Certifying the spin gap of a ring of 6 sites in the Hubbard model

The six sites have one orbital each, and the six bonds are 1–2–3–4–5–6 and 1–6. The Hamiltonian is H = −t Σ hᵢⱼ + U Σ nᵢ↑nᵢ↓, where hᵢⱼ = Σσ (c†ᵢσ cⱼσ + h.c.) hops along a bond. Here t = 1 and U = 4, so energies are in units of t.

For six electrons in this finite lattice model, E(S) is the lowest energy with total spin S. Which spin lies lowest, and by how much?

Bounds are rounded outwards (lower ones down, upper ones up, after a tiny safety margin that can shift even round values). Gaps and percentages come from the rounded numbers.

The one-electron levels are ±2 and ±1 (twice), so six free electrons close a shell below a gap of 2.000. Sites 1, 3 and 5 form one sublattice, against three in the other, so Lieb's theorem gives S = 0, but not the size of the gap.

S | multiplets | free electrons | E(S) ≤ (numerical eigenvector)
0 | 175 | −8.00 | −3.668
1 | 189 | −6.00 | −2.898
2 | 35 | −4.00 | −1.684
3 | 1 | 0.00 | 0.001

The trial states suggest Δ = E(1) − E(0) ≈ 0.770, but a positive lower bound on Δ needs a lower bound on E(1) above −3.668. We minimize ⟨H⟩ over moments for which ⟨A†B⟩ is a positive semidefinite matrix, and verify the dual solution in interval arithmetic. The sector enters as ⟨A†Z⟩ = 0 for Z = Σnᵢ − 6 and the total Sᶻ − S and S⁺, which annihilate a multiplet's top state. Moments are averaged over particle–hole conjugation and the 12 permutations of the sites that preserve H. Rung 0 draws A and B from 1, cᵢσ, nᵢ, nᵢ↑nᵢ↓, cᵢ↑cᵢ↓ and the spins Sᵢ, and each later rung adds a family, all together with adjoints, spin-rotated images and i ↔ j.

rung | added | moments | seconds | E(0) ≥ | E(1) ≥ | Δ ≥ | Δ ≤
0 | – | 15 and 23 | 0.08 | −8.001 | −6.001 | −2.333 | 5.103
1 | nᵢ↓cᵢ↑ on the 6 sites | 18 and 29 | 0.08 | −4.129 | −3.391 | 0.277 | 1.231
2 | Sᶻᵢcⱼ↑ + S⁻ᵢcⱼ↓ on the 6 bonds | 26 and 46 | 0.1 | −3.867 | −3.049 | 0.619 | 0.969
3 | Sᶻᵢcₖ↑ + S⁻ᵢcₖ↓ on the 6 pairs i, k two bonds apart | 39 and 72 | 0.1 | −3.800 | −3.011 | 0.657 | 0.902
4 | c†ᵢσ cⱼσ′ and cᵢσ cⱼσ′ on the 6 bonds | 54 and 98 | 0.2 | −3.800 | −3.006 | 0.662 | 0.902
5 | c†ⱼ↓cᵢ↑cᵢ↓ on the 6 bonds | 66 and 124 | 0.2 | −3.786 | −2.996 | 0.672 | 0.888
6 | nᵢcⱼ↑ on the 6 bonds | 81 and 156 | 0.3 | −3.745 | −2.983 | 0.685 | 0.847
7 | the spin-½ parts of c†cc, one factor per site, on the 6 connected triples | 129 and 269 | 0.8 | −3.706 | −2.942 | 0.726 | 0.808

Rung 1 is the first to prove Δ > 0, and the last bracket is 11% as wide as the expected gap. For the other spins, rung 1 without the condition on S⁺ gives E(S) ≥ −1.972 for all S ≥ 2. So the ground state is a singlet, and these bounds put every other spin at least 0.726 higher. Here the sectors are small enough for verified Cholesky factorizations of H − E. With the numerical eigenvectors they give −3.6688 ≤ E(0) ≤ −3.6687 and −2.8984 ≤ E(1) ≤ −2.8983, so 0.7703 ≤ Δ ≤ 0.7705. The differences of each rung's two lower bounds, 0.738, 0.818, 0.789, 0.794, 0.790, 0.762 and 0.764 from rung 1 on, are only estimates. At rung 7, a rotation-invariant mixture with only ⟨S²⟩ ≥ 2 has 129 moments and gives E(1) ≥ −3.389, a loss of 0.447. Keeping Sᶻ = 1 but dropping the condition on S⁺ gives −2.942, with no loss at these digits.

Some uncertified moments at rung 7, beside the symmetry-averaged trial states', are:

moment | S = 0, optimum | S = 0, trial | S = 1, optimum | S = 1, trial
⟨Sᶻ₁⟩ | 0.000 | 0.000 | 0.167 | 0.167
⟨h₁₂⟩ | 1.051 | 1.056 | 0.797 | 0.792
electrons per orbital at −2.000 | 1.847 | 1.846 | 1.791 | 1.784
electrons per orbital at −1.000 | 1.729 | 1.738 | 1.405 | 1.405
electrons per orbital at 1.000 | 0.271 | 0.262 | 0.595 | 0.595
electrons per orbital at 2.000 | 0.153 | 0.154 | 0.209 | 0.216

For other values of U the first rungs give these lower bounds on Δ.

U | E(0) ≤ | E(1) ≤ | difference | rung 1 | rung 2 | rung 3 | rung 4 | rung 5 | rung 6 | rung 7
−8 | −26.048 | −20.207 | 5.841 | 4.560 | 5.063 | 5.146 | 5.275 | 5.366 | 5.523 | 5.634
−2 | −11.409 | −9.191 | 2.218 | 1.687 | 1.805 | 1.853 | 1.934 | 2.002 | 2.097 | 2.153
1 | −6.601 | −4.944 | 1.657 | 1.409 | 1.583 | 1.587 | 1.588 | 1.594 | 1.598 | 1.638
2 | −5.409 | −4.096 | 1.313 | 0.916 | 1.198 | 1.213 | 1.215 | 1.225 | 1.233 | 1.282
8 | −2.048 | −1.699 | 0.349 | −0.034 | 0.205 | 0.258 | 0.263 | 0.268 | 0.281 | 0.301
16 | −1.060 | −0.890 | 0.170 | −0.016 | 0.077 | 0.113 | 0.118 | 0.120 | 0.123 | 0.133